Lehmann's bounds on three ¹Σg⁺ levels of Li₂H₂⁶⁺ (line, R = 1.25 bohr)

Two electrons move in the continuum around fixed nuclei: Li(1), H(1), H(2) and Li(2) lie on a line in that order, with spacing R, where R = 1.25. In atomic units Ĥ = h₁ + h₂ + 1/r₁₂, with h = −∇²/2 − 3/r_Li(1) − 1/r_H(1) − 1/r_H(2) − 3/r_Li(2). Energies omit the nuclear repulsion, 1/1.25 + 2·3/1.25 + 2·3/2.5 + 9/3.75 = 10.4. The point group is D∞h, of whose rotations about the z axis only multiples of 45° are used to sort the states. In the sector ¹Σg⁺ (totally symmetric), the levels are E₀ ≤ E₁ ≤ …, with each multiplet counted once. Enclose the lowest few together.

Energy bounds are rounded outwards (lower ones and ρ down, upper ones up), and certified gaps are rounded up. Heights above E₀ and their percentages come from the printed bounds.

The states of h below −1.42 are counted by the eigenvalues above 1 of its Birman–Schwinger kernel. Expanding that in 2024 Sturmians, with a bound on the rest, shows that eigenvalue number 30 is at most 0.977, so there are only 29: 6×σg + 5×σu + 3×πu + 3×πg + δg + δu + φu. Gaussian orbitals |i⟩ approximate those, and 2×πu + 3×σg + 3×σu + πg more allow for correlation. Bounds on their residuals prove h ≥ Σ eᵢ|i⟩⟨i| − 1.42(1 − P), where P projects on all 41. These are the main ones used below, with their radius about the centre of charge, their mean inverse distance from each kind of centre (which shows where they sit) and their e:

orbital | √⟨r²⟩ | ⟨1/r_Li(1)⟩ | ⟨1/r_H(1)⟩ | e
1σg | 1.90 | 1.60 | 0.64 | −6.544
1σu | 1.90 | 1.62 | 0.63 | −6.535
2σg | 1.15 | 0.64 | 1.21 | −4.397
2σu | 1.50 | 0.74 | 1.06 | −3.439
3σg | 2.6 | 0.50 | 0.49 | −2.630
3σu | 2.9 | 0.55 | 0.41 | −2.519

Without repulsion a configuration has its bare energy, the sum of its e. A state with an electron outside P is only known to lie above −6.544 − 1.42 = −7.964, a ceiling on every bound from these orbitals. Bazley's projection restores part of the repulsion: by Cauchy–Schwarz, 1/r₁₂ is at least the operator that is (Q r₁₂ Q)⁻¹ on a set Q of configurations and 0 elsewhere, so that replacement lowers every level.

Alone in Q, a configuration is lifted by 1/⟨r₁₂⟩, which is less than its true ⟨1/r₁₂⟩, while the others stay at their bare energies. The lowest few are:

sector | configuration | bare | ⟨r₁₂⟩ | bare + 1/⟨r₁₂⟩ | ⟨1/r₁₂⟩
¹Σg⁺ | (1σg)² | −6.544 − 6.544 = −13.088 | 2.206 | −12.63 | 1.05
¹Σg⁺ | (1σu)² | −6.535 − 6.535 = −13.070 | 2.211 | −12.62 | 1.06
¹Σg⁺ | 1σg 2σg | −6.544 − 4.397 = −10.941 | 2.030 | −10.45 | 0.664
¹Σg⁺ | 1σu 2σu | −6.535 − 3.439 = −9.974 | 2.121 | −9.50 | 0.748
¹Σg⁺ | 1σg 3σg | −6.544 − 2.630 = −9.174 | 2.927 | −8.83 | 0.490
¹Σg⁺ | 1σu 3σu | −6.535 − 2.519 = −9.054 | 3.067 | −8.73 | 0.524
¹Σg⁺ | (2σg)² | −4.397 − 4.397 = −8.794 | 1.458 | −8.11 | 0.921

That projection supplies a ρ ≤ Eₙ. Take the lowest n Ritz functions ψ of K correlated Gaussians, with upper bounds λ and residuals r = (Ĥ − λ)ψ. If their matrix of (Ĥ − x)(Ĥ − ρ) has k negative eigenvalues, then at least k levels lie between x and ρ, so Eₙ₋ₖ > x. That is Lehmann's bound. Even with half its kinetic energy, h is certified to stay above −14. So with T the electrons' kinetic energy and any s > 0, Ĥ + c ≥ (T + s)/2 for c = 28 + s/2. Dividing the product by Ĥ + c gives a weighted bound, in which (ρ + c)μ takes the place of ‖r‖² when x is near λ, for a certified μ ≥ 2⟨r|(T + s)⁻¹|r⟩. For comparison, "one by one" estimates the gap from applying that to single functions from the top down, each taking as its ρ the better of the result for the level above and Bazley's bound on it.

¹Σg⁺ has 9·10/2 (σg⊗σg) + 8·9/2 (σu⊗σu) + 5·6/2 (πu⊗πu) + 4·5/2 (πg⊗πg) + 1·2/2 (δg⊗δg) + 1·2/2 (δu⊗δu) + 1·2/2 (φu⊗φu) = 109 configurations. With Q made from the lowest orbitals:

orbitals | size of Q | E₀ ≥ | E₁ ≥ | E₂ ≥ | E₃ ≥
1 | 1 | −13.070 | −12.635 | −10.941 | −9.974
2 | 2 | −12.807 | −11.740 | −10.941 | −9.974
3 | 4 | −12.805 | −11.725 | −10.419 | −9.974
4 | 6 | −12.804 | −11.709 | −10.387 | −9.380
8 | 8 | −12.804 | −11.705 | −10.386 | −9.379
11 | 18 | −12.803 | −11.678 | −10.383 | −9.369
18 | 29 | −12.803 | −11.666 | −10.380 | −9.334
29 | 51 | −12.803 | −11.658 | −10.378 | −9.328
35 | 75 | −12.802 | −11.635 | −10.373 | −9.307
41 | 109 | −12.802 | −11.544 | −10.362 | −9.278

Take n = 3, ρ = −9.278, s = 10 and c = 33. In brackets is each Ritz value's gap to its weighted lower bound, with both rounded outwards:

K | λ₀ | λ₁ | λ₂ | seconds
12 | −12.726 (0.889) | −11.322 (1.660) | −10.258 (2.078) | 0.7
24 | −12.784 (0.129) | −11.390 (0.387) | −10.314 (0.853) | 1.5
48 | −12.7920 (0.0257) | −11.403 (0.053) | −10.333 (0.138) | 3.5
96 | −12.7935 (0.0026) | −11.4057 (0.0053) | −10.336 (0.017) | 12
192 | −12.79369 (0.00015) | −11.40594 (0.00048) | −10.3368 (0.0015) | 48
384 | −12.793697 (0.000025) | −11.405961 (0.000063) | −10.33683 (0.00021) | 170

At K = 384, the certified gaps compare with the estimates from the matrix's diagonal alone:

level | ‖r‖²/(ρ − λ) | unweighted gap | μ(ρ + c)/(ρ − λ) | weighted gap | one by one
E₀ | 0.438/3.515697 ≈ 0.12 | 0.13 | 3.47×10⁻⁶·23.722/3.515697 ≈ 2.3×10⁻⁵ | 0.000025 | 5.4×10⁻⁵
E₁ | 0.423/2.127961 ≈ 0.20 | 0.20 | 5.62×10⁻⁶·23.722/2.127961 ≈ 6.3×10⁻⁵ | 0.000063 | 0.00012
E₂ | 0.469/1.05883 ≈ 0.44 | 0.45 | 8.72×10⁻⁶·23.722/1.05883 ≈ 0.00020 | 0.00021 | 0.00020

level | leading configurations (uncertified) | best enclosure | height above E₀
E₀ | (1σg)² 50%, (1σu)² 49% | [−12.793722, −12.793697] | —
E₁ | (1σu)² 47%, (1σg)² 46% | [−11.406024, −11.405961] | [1.387673, 1.387761] (±0.0032%)
E₂ | 1σg 2σg 89%, 1σu 2σu 7% | [−10.33704, −10.33683] | [2.456657, 2.456892] (±0.0048%)